Is there a bond in the 4fσ state of LiH³⁺?

An electron in ℝ³ has H = −½Δ − 3/r_A − 1/r_B in atomic units, with A and B fixed R apart. In ξ = (r_A+r_B)/R and η = (r_B−r_A)/R, the level that becomes 4f in the united atom, 4fσ, has axial angular momentum m = 0, no node in ξ and 3 nodes in η. With its energy E(R), does W = E + 3/R have a well, or dip under its limit at infinite R?

Bounds are rounded outwards (lower ones down, upper ones up), with distances after "good to" rounded up. The percentage and the limit on t come from the printed numbers, and are rounded down.

1sσ, 2pσ, 3dσ and 4fσ never cross, so at large R they end at −9/2 (n = 1 on A), −9/8 (n = 2 on A), −1/2 (n = 1 on B) and −1/2 (n = 3 on A) (in a tie B's state is lower, as it feels the larger neighbour), 4fσ with parabolic numbers n₁ = 0, n₂ = 2. There W ≈ −1/2 + 2/R − 3/R² − 8/R³ (uncertified), which repels at long range through the charges 1 and 2 of the fragments.

With E = −2p²/R², 2r_Ar_B(H−E) is the sum of X = −∂(ξ²−1)∂ + p²(ξ²−1) − 4Rξ on ξ > 1 and Y = −∂(1−η²)∂ + p²(1−η²) − 2Rη on |η| < 1. X's lowest eigenvalue α and Y's fourth β grow with p and cancel at the level, so 4fσ lies above a trial energy exactly when α + β > 0 there. On Laguerre and Legendre series, X and Y are diagonal plus a sum of squares. Dropping the squares beyond a cut gives exact floors under α and β, and zeroing the coefficients beyond it gives ceilings. At R = 9.8, cuts at N Laguerre and L Legendre terms give:
N | L | W ≥ | W ≤ | above −1/2?
2 | 5 | −1.347 | −0.233 | undecided
2 | 7 | −0.411 | −0.315 | yes
2 | 9 | −0.354 | −0.339 | yes
2 | 11 | −0.343 | −0.340 | yes

By the virial theorem the product RE falls as R grows, with slope −⟨−½Δ⟩. So a floor under E at R keeps W ≥ −1/2 inwards as far as (RE + 3)/(−1/2). From R = 50:
E(50) ≥ −0.522, so RW ≥ 50×(−0.522) + 3 = −23.1, good to 46.2.
E(46.2) ≥ −0.524, so RW ≥ 46.2×(−0.524) + 3 = −21.2088, good to 42.5.
E(42.5) ≥ −0.526, so RW ≥ 42.5×(−0.526) + 3 = −19.355, good to 38.8.
E(38.8) ≥ −0.528, so RW ≥ 38.8×(−0.528) + 3 = −17.4864, good to 35.
E(35) ≥ −0.532, so RW ≥ 35×(−0.532) + 3 = −15.62, good to 31.3.
E(31.3) ≥ −0.536, so RW ≥ 31.3×(−0.536) + 3 = −13.7768, good to 27.6.
E(27.6) ≥ −0.541, so RW ≥ 27.6×(−0.541) + 3 = −11.9316, good to 23.9.
E(23.9) ≥ −0.548, so RW ≥ 23.9×(−0.548) + 3 = −10.0972, good to 20.2.
E(20.2) ≥ −0.559, so RW ≥ 20.2×(−0.559) + 3 = −8.2918, good to 16.6.
E(16.6) ≥ −0.574, so RW ≥ 16.6×(−0.574) + 3 = −6.5284, good to 13.1.
E(13.1) ≥ −0.6, so RW ≥ 13.1×(−0.6) + 3 = −4.86, good to 9.8.
E(9.8) ≥ −0.648, so RW ≥ 9.8×(−0.648) + 3 = −3.3504, good to 6.8.
E(6.8) ≥ −0.704, so RW ≥ 6.8×(−0.704) + 3 = −1.7872, good to 3.6.
E(3.6) ≥ −0.601, so RW ≥ 3.6×(−0.601) + 3 = 0.8364, which isn't negative.
These 14 steps (80 ms) prove W ≥ −1/2 for all R ≤ 50. They exclude neither a well above −1/2 nor one beyond 50. The 2/R alone would allow steps of 2/(1/2) ≈ 4; the first is 3.8, and the shortest but the last 3.

At R = 9.8, E ≤ −0.6471 lies at least 0.147 under −1/2, which is at least 48% of the repulsion 3/9.8. Multiplying both charges by t and dividing R by t multiplies E by t² and the repulsion by t³, so 4fσ would dip under its limit for t < 0.48.